Two electrons in a plane and a fixed charge of −2 in a trap, odd under reflection: finding a lower bound with a short, complete proof

Electrons 1 and 2 move in the xy plane around a fixed centre of charge −2. Their distances from it are a and b, and from each other u, and ∇ acts on the coordinates of both. A harmonic trap of frequency 0.5 pulls both towards the centre. E is the lowest level with orbital angular momentum 0 whose spatial wave function is odd under y → −y. In atomic units
  H = −∇²/2 + V, with V = 2/a + 2/b + 1/u + a²/8 + b²/8.
A large variational calculation gives E ≈ 4.437597 (computed). The task is to prove a lower bound without a basis set.

Use Hylleraas's coordinates s = a + b, t = a − b and u. Let p = ab, and let c = (a² + b² − u²)/(2ab) be the cosine of the angle at the centre. So V = 1/u + 2s/p + s²/16 + t²/16, and the configurations are |t| ≤ u ≤ s. The Cartesian coordinates x₁, y₁, x₂, y₂ are measured from the centre. The lowest state is unique and has no nodes beyond those that its symmetry forces, so it is χ times a function of s, t and u that is even in t, where χ = x₁y₂ − y₁x₂. As ∇²χ = 0, ∇²(χf) = χΔf, where Δf = ∇²f + 2∇χ·∇f/χ. Then
  |∇s|² = 2, |∇t|² = 2, |∇u|² = 2, ∇s·∇t = 0, ∇s·∇u = s(1 − c)/u, ∇t·∇u = t(1 + c)/u, Δs = 3s/p, Δt = −3t/p, Δu = 6/u.

The local energy of φ = χ exp(−S) is
  W = Hφ/φ = V + ΔS/2 − |∇S|²/2.
For any state ψ of this form, integration by parts gives ⟨ψ|H − W|ψ⟩ = ∫|∇ψ − ψ∇φ/φ|²/2 ≥ 0, so E ≥ inf W (Barta's inequality). Here S must be finite inside the region. It may have cusps, but no kink across a surface, which would add a delta function to W. To be checked by hand, the proof must be short, so allow at most 45 terms in the numerator of W minus a constant, as one fraction in s, t and u. Limits are for ε → 0⁺. Proved bounds are rounded outwards.

A beam search adds simple terms to S one at a time, within that limit, with constants sized from the variational calculation. At each step it keeps up to three forms of S, judged by their gap to the computed E and the length of the numerator, and in all it tries about 190. The steps below retrace the start of the winning form, and show in hindsight that all but the last fall short of the final bound. Each new term is compared with others that are picked afterwards, from those that do clearly worse, or from the best few of those that are too long for the search.

Start with S = αs + β(a² + b²), for which
  W = 1/u + 8β + (3α + 4)s/(2p) + s²/16 + t²/16 − (α + βa + βb)² − (βa − βb)².
A search over simple configurations finds a few that bound inf W from above.
  At s = 2/ε, t = 1/ε, u = 2/ε (both far away, in line on opposite sides of the centre), ε²W tends to C₁ = 5/16 − 5β², which must not be negative.
  At s = 4.4, t = 0.4, u = 4.4 (in line on opposite sides of the centre), W is W₁ = −α² − 44αβ/5 − 488β²/25 + 11α/8 + 8β + 5413/1650.
So inf W ≤ W₁ + 2C₁/3 = −α² − 44αβ/5 − 1714β²/75 + 11α/8 + 8β + 23027/6600, which is concave. Whatever the coefficients, that is at most 4.24.

Some candidates for a term γf, with all the coefficients optimized (computed):
  f | terms in the numerator | best γ | inf W
  u | 13 | −0.14 | 4.280
  t²/(5 + s + u) | 81 | 0.43 | 4.262
  u²/(s + u) | 36 | −0.18 | 4.274
  t²/(10 + s²) | 41 | 0.98 | 4.263
Another candidate within the limit, ln(10 + s + u), does better at this step. But the winning form has f = u, for which Δf = 6/u, so that S = αs + β(a² + b²) + γu.
The winning form has one more term, t²/s, which raises inf W to about 4.351 (computed). But no short proof is found beyond this step, so stop here.
This step's optimum has α ≈ −0.442, β ≈ 0.250 and γ ≈ −0.141. To leave room to round the coefficients, aim for E ≥ 4.26. No short proof of that is found, so settle for E ≥ 4.245. The best bound proved along the way is E ≥ 4.34, with S = −9s/20 + (a² + b²)/4 − 3u/20 + 7t²/(40s), but its proof is not short enough to check by hand.

Round the coefficients to fractions one at a time, optimizing the rest again. Repeat with larger denominators, and keep the shortest proof found. With S = −2s/5 + (a² + b²)/4 − 3u/20,
  ∂S/∂s = −2/5 + a/4 + b/4
  ∂S/∂t = a/4 − b/4
  ∂S/∂u = −3/20
  ΔS = −9/(10u) + 4 − 6s/(5p)
Multiply W − 4.245 by D = 400u(s² − t²), which is positive, one part at a time:
  D(V − 4.245) = 400s² + 3200su − 400t² − 1698s²u + 1698t²u + 25s⁴u − 25t⁴u
  DΔS/2 = −180s² − 960su + 180t² + 800s²u − 800t²u
  D|∇S|²/2 = u(5s − 8)²(s² − t²) − 6s(5s − 8)(u² − t²) + 25t²u(s² − t²) − 30t²(s² − u²) + 9u(s² − t²)
    = 73s²u − 48st² + 48su² − 73t²u − 80s³u − 30s²u² + 80st²u + 30t²u² + 25s⁴u − 25t⁴u
  N = D(W − 4.245) = 220s² + 2240su − 220t² − 971s²u + 48st² − 48su² + 971t²u + 80s³u + 30s²u² − 80st²u − 30t²u²
Using the symmetry, put t = svw and u = sv, with s ≥ 0, 0 ≤ v ≤ 1 and 0 ≤ w ≤ 1. Then
  N = s²N₁
  N₁ = 220 + 2240v − 971sv + 80s²v − 48sv² + 30s²v² − 220v²w² + 48sv²w² + 971sv³w² − 80s²v³w² − 30s²v⁴w²
    = 7v(1 − v²w²)(21 − 4s)²/2 + v(1 − v²w²)(5 − s)²(96 + 11v)/4 + 24(1 − v²w²)(3 − sv)² + 13v(1 − w²)(3 − sv)²/4 + v(1 − v)(268 + 13s²v)/4 + v(1 − v)²(8s + 8sv + 16w² + 4sv² + 80svw² + 76sv²w² + 13s²v²w²)/8 + (1 − v²)(24 + 4sv³ + 148sv²w² + 76sv³w² + 13s²v³w²)/8 + 1 + v/4 + 5v²/4 + 109vw²/4 + 4283v³w²/2 + 275v⁴w²/4
In the final forms, every term is a product of squares and of factors that are nonnegative in the allowed ranges, so W ≥ 4.245 everywhere, and E ≥ 4.245.